The spectral gap from a supersymmetric partner

(a) On the line let W = x|x| + x/4 and H₋ = −d²/dx² + W² − W′. Its gap Δ is the slowest relaxation rate of the diffusion dX = −2W(X)dt + √2·dB. Bound Δ.
(b) As in (a), with W = x|x| + x/2.
(c) As in (a), with W = x|x| + 3x/2.

Bounds are rounded outwards (lower ones down, upper ones up). Percentages come from the rounded numbers as printed.

(a) With Q = d/dx + W, H₋ = Q†Q annihilates the normalizable exp(−∫W). QQ† has the same spectrum without that zero, so Δ is the lowest level of H = QQ† = −d²/dx² + V, with V = W² + W′. V and its ground state are even, so only x > 0 is written. For x > 0, V = x⁴ + x³/2 + x²/16 + 2x + 1/4.

As H = H₋ + 2W′ and
  2W′ − 1/2 = 4x ≥ 0
the Bakry–Émery bound is Δ ≥ 1/2 = 0.5.

For real w(x), integrating ‖ψ′ + wψ‖² by parts gives H = A†A + U, with A = d/dx + w and U = V + w′ − w² (w(0) = 0 leaves no boundary term). As A†A ≥ 0, Δ ≥ inf U, and a number lies under U if the difference can be written with no negative term.

With w = ax, U = x⁴ + x³/2 + (1/16 − a²)x² + 2x + a + 1/4, and inf U is largest near a = 1.88. For w = 15x/8,
  w′ = 15/8 and w² = 225x²/64
  U = x⁴ + x³/2 − 221x²/64 + 2x + 17/8
  U − 17/8 = x⁴ + x³/2 − 221x²/64 + 2x = x²(x − 1)² + (5/2)x(x − 57/64)² + 139x/8192 ≥ 0
so Δ ≥ 17/8 = 2.125.

No orthogonality is needed for an upper bound on the partner. The state ψ = e^(−a²x²/2) has ⟨xⁿ⁺²⟩/⟨xⁿ⟩ = (n + 1)/(2a²) and ⟨x⟩ = 1/(√π·a), and kinetic energy a²/2. So ⟨H⟩ = a²/2 + 3/(4a⁴) + 1/(2√π·a³) + 1/(32a²) + 2/(√π·a) + 1/4, which has a minimum near a = 1.39, and a = 7/5 gives Δ ≤ 49/50 + 1875/9604 + 125/(686√π) + 25/1568 + 10/(7√π) + 1/4 < 2.350.

So 2.125 ≤ Δ ≤ 2.350, a gap of 9.6% of Δ itself. Numerically (uncertified) Δ ≈ 2.3470. On the same scale the lower bounds 0.500 and 2.125 miss it by 79% and 9.5%, and the upper by 0.13%.

(b) For x > 0, V = x⁴ + x³ + x²/4 + 2x + 1/2.

As H = H₋ + 2W′ and
  2W′ − 1 = 4x ≥ 0
the Bakry–Émery bound is Δ ≥ 1.

With w = ax, U = x⁴ + x³ + (1/4 − a²)x² + 2x + a + 1/2, and inf U is largest near a = 2.04. For w = 61x/30,
  w′ = 61/30 and w² = 3721x²/900
  U = x⁴ + x³ − 874x²/225 + 2x + 38/15
  U − 38/15 = x⁴ + x³ − 874x²/225 + 2x = x²(x − 1)² + 3x(x − 1099/1350)² + 7199x/607500 ≥ 0
so Δ ≥ 38/15 > 2.5333.

The state ψ = e^(−a²x²/2) has ⟨xⁿ⁺²⟩/⟨xⁿ⟩ = (n + 1)/(2a²) and ⟨x⟩ = 1/(√π·a), and kinetic energy a²/2. So ⟨H⟩ = a²/2 + 3/(4a⁴) + 1/(√π·a³) + 1/(8a²) + 2/(√π·a) + 1/2, which has a minimum near a = 1.45, and a = 3/2 gives Δ ≤ 9/8 + 4/27 + 8/(27√π) + 1/18 + 4/(3√π) + 1/2 < 2.7482.

So 2.5333 ≤ Δ ≤ 2.7482, a gap of 7.8% of Δ itself. Numerically (uncertified) Δ ≈ 2.74083. On the same scale the lower bounds 1.0000 and 2.5333 miss it by 64% and 7.6%, and the upper by 0.27%.

(c) For x > 0, V = x⁴ + 3x³ + 9x²/4 + 2x + 3/2.

As H = H₋ + 2W′ and
  2W′ − 3 = 4x ≥ 0
the Bakry–Émery bound is Δ ≥ 3.

With w = ax, U = x⁴ + 3x³ + (9/4 − a²)x² + 2x + a + 3/2, and inf U is largest near a = 2.77. For w = 83x/30,
  w′ = 83/30 and w² = 6889x²/900
  U = x⁴ + 3x³ − 1216x²/225 + 2x + 64/15
  U − 64/15 = x⁴ + 3x³ − 1216x²/225 + 2x = x(x − 2/3)²(x + 2893/675) + (32/675)x(x − 17/12)² ≥ 0
so Δ ≥ 64/15 > 4.266.

The state ψ = e^(−a²x²/2) has ⟨xⁿ⁺²⟩/⟨xⁿ⟩ = (n + 1)/(2a²) and ⟨x⟩ = 1/(√π·a), and kinetic energy a²/2. So ⟨H⟩ = a²/2 + 3/(4a⁴) + 3/(√π·a³) + 9/(8a²) + 2/(√π·a) + 3/2, which has a minimum near a = 1.69, and a = 5/3 gives Δ ≤ 25/18 + 243/2500 + 81/(125√π) + 81/200 + 6/(5√π) + 3/2 < 4.434.

So 4.266 ≤ Δ ≤ 4.434, a gap of 3.8% of Δ itself. Numerically (uncertified) Δ ≈ 4.4302. On the same scale the lower bounds 3.000 and 4.266 miss it by 32% and 3.7%, and the upper by 0.086%.